Band minimum with anisotropic spin–orbit coupling, in a hexagonal lattice with plane group p3m1

A spin-½ particle in the infinite plane has H = p² + 0.3 p₁σy − 0.15 p₂σx + V, where p₁ and p₂ are the components of −i∇ along ∇x and across it (on the side of ∇y), and

V = 0.1 C₁ + 0.2 C₂ + 0.05 C₃
C₁ = cos x + cos y + cos(x − y)
C₂ = sin x − sin y − sin(x − y)
C₃ = sin 2x − sin 2y − sin(2x − 2y)

The coordinates are the phases bᵢ·r of the cell's reciprocal basis, so ∇² = ∂x² + ∂x∂y + ∂y², with energies in units of ħ²b₁²/2m. Reciprocal vectors G = (h, j) have integer entries, and |G|² = h² + hj + j². Bound its least energy E₁ over all Bloch vectors.

Bounds are rounded outwards (lower ones down, upper ones up), and squared distances are rounded up. Percentages come from the printed numbers.

Term by term V ≥ −(0.1×3 + 0.2×3 + 0.05×3) = −1.05, and subdividing the cell proves V ≥ v = −0.54. First bound E₀, the least energy of p² + V, whose eigenfunction is positive and so fully symmetric.

function | t = p² | mean square
f₁ = 1 | 0 | 1
f₂ = cos x + cos y + cos(x − y) | 1 | 3/2
f₃ = sin x − sin y − sin(x − y) | 1 | 3/2
f₄ = cos(2x − y) + cos(x − 2y) + cos(x + y) | 3 | 3/2
f₅ = cos 2x + cos 2y + cos(2x − 2y) | 4 | 3/2
f₆ = sin 2x − sin 2y − sin(2x − 2y) | 4 | 3/2
f₇ = cos(3x − 2y) + cos(3x − y) + cos(2x − 3y) + cos(2x + y) + cos(x − 3y) + cos(x + 2y) | 7 | 3
f₈ = cos 3x + cos 3y + cos(3x − 3y) | 9 | 3/2

C₁f₁ = f₂
C₂f₁ = f₃
C₃f₁ = f₆
Vf₁ = 0.1 f₂ + 0.2 f₃ + 0.05 f₆
C₁f₃ = −f₃ + (1/2) f₆
C₂f₃ = (3/2) f₁ − f₂ + f₄ − (1/2) f₅
C₃f₃ = (1/2) f₂ − f₄ + (1/2) f₇ − (1/2) f₈
Vf₃ = 0.3 f₁ − 0.175 f₂ − 0.1 f₃ + 0.15 f₄ − 0.1 f₅ + 0.05 f₆ + 0.025 f₇ − 0.025 f₈

Orthogonal to f₁ and f₃, p² + V ≥ t + v ≥ 1 − 0.54 = 0.46. So E = −0.112 is a lower bound if the Schur complement of p² + V − E on f₁ and f₃ is nonnegative. Each other function lowers that by at most the product of its couplings over t + v − E, which leaves [[a, b], [b, c]], with
a = 0.112 − 0.015/0.572 − 0.00375/3.572 ≥ 0.0847
c = 1.518 − 0.0459375/0.572 − 0.03375/2.572 − 0.01875/3.572 − 0.001875/6.572 − 0.0009375/8.572 ≥ 1.4189
|b| = |0.3 + 0.02625/0.572 − 0.00375/3.572| ≤ 0.3449
As a > 0 and ac ≥ b², E₀ ≥ −0.112. From above, f₁ + u f₃ has energy (0.6 u + 1.35 u²)/(1 + 1.5 u²), and u = −0.21 gives E₀ ≤ −0.062. More functions give −0.08606 ≤ E₀ ≤ −0.08605.

Without V the least energy is min [p² − 0.3 |p|] = −0.0225, so E₁ ≥ −0.5625. Multiplying the minimizing spinor plane wave by that eigenfunction gives E₁ ≤ E₀ − 0.0225 ≤ −0.1085. Completing squares, H = (p₁ + 0.15σy)² + (p₂ − 0.075σx)² − 0.028125 + V. A gauge field, even a matrix one, can't bring the kinetic energy below that of the spinor's modulus, so this diamagnetic inequality gives E₁ ≥ E₀ − 0.028125 ≥ −0.1142. Or give a share s of p² to the spin terms and the rest to V, and add the two parts' least energies. These rows include the best of s = 0.1, 0.2, …, 0.9:

s | spin part ≥ | lattice part ≥ | E₁ ≥
0.1 | −0.2250 | −0.0961 | −0.3211
0.3 | −0.0750 | −0.1238 | −0.1988
0.5 | −0.0450 | −0.1685 | −0.2135

V's symmetries that keep the two axes, with the spin turned to match, and time reversal leave 1/4 of the zone, a quadrilateral with corners Γ = (0, 0), M = (1/2, 0), K = (1/3, 1/3) and K′ = (−1/3, 2/3). Keep 74 spinor waves, and use H ≥ p² − 0.3 |p| − 0.54 on the rest, with |p| ≥ |G| − max |k|, in a Schur complement at energy 0.4, to get a lower matrix. Cut the domain into cells, and let μ be the lower matrix's least eigenvalue at k, which is at most the lowest band there. For any point c, μ − |k − c|² is concave in k, so its least value at the corners bounds the whole cell. With rounded entries, eight triangles give E₁ ≥ −0.1128:

corners | μ there | c | squared distance to c | least difference
(−1/6, 1/3), (1/6, 1/6), K′ | −0.0627, −0.0881, 0.0063 | (0.01, 0.32) | 0.0291, 0.0241, 0.1191 | −0.1128
Γ, (1/8, 0), (1/12, 1/12) | −0.0919, −0.1092, −0.1063 | (0.12, 0.02) | 0.0172, 0.0004, 0.0031 | −0.1096
Γ, (1/6, 1/6), (−1/6, 1/3) | −0.0919, −0.0881, −0.0627 | (0.05, 0.11) | 0.0201, 0.0235, 0.0485 | −0.1120
(1/12, 1/12), (1/4, 0), (1/6, 1/6) | −0.1063, −0.1018, −0.0881 | (0.15, 0.05) | 0.0034, 0.0075, 0.0159 | −0.1097
(1/8, 0), (1/4, 0), (1/12, 1/12) | −0.1092, −0.1018, −0.1063 | (0.15, 0.02) | 0.0016, 0.0084, 0.0043 | −0.1108
(1/6, 1/6), K, K′ | −0.0881, 0.0063, 0.0063 | (0.01, 0.32) | 0.0241, 0.1091, 0.1191 | −0.1128
(1/6, 1/6), M, K | −0.0881, −0.0238, 0.0063 | (0.2, 0.15) | 0.0009, 0.0675, 0.0759 | −0.0913
(1/4, 0), M, (1/6, 1/6) | −0.1018, −0.0238, −0.0881 | (0.24, 0.03) | 0.0007, 0.0607, 0.0141 | −0.1025

Ritz's value at about (0.150, 0), found by the bisection below, gives E₁ ≤ −0.109638. The slack is the distance to the best upper bound, as a share of E₀ − E₁ ≈ 0.0236. Now bisect the worst cell repeatedly, each half keeping its parent's bound if that is better. Here the corner values and distances aren't rounded.

method | E₁ ≥ | slack | time
diamagnetic | −0.1142 | 19% | –
sharing, s = 0.3 | −0.1988 | 378% | –
two triangles | −0.1472 | 159% | 8 ms
eight triangles | −0.1123 | 11% | 54 ms
30 triangles | −0.109639 | 0.0042% | 0.2 s

So −0.109639 ≤ E₁ ≤ −0.109638. At Γ the band is at least −0.0919, so the minimum isn't there. The spin terms gain between 1.04 and 1.05 times what they do without V. At other couplings:

spin–orbit terms times | E₀ − E₁ | without V | a near-best k
0.5 | [0.0058, 0.0059] | 0.0056 | (0.08, 0)
1 | [0.0235, 0.0236] | 0.0225 | (0.15, 0)
1.5 | [0.0530, 0.0531] | 0.0506 | (0.23, 0)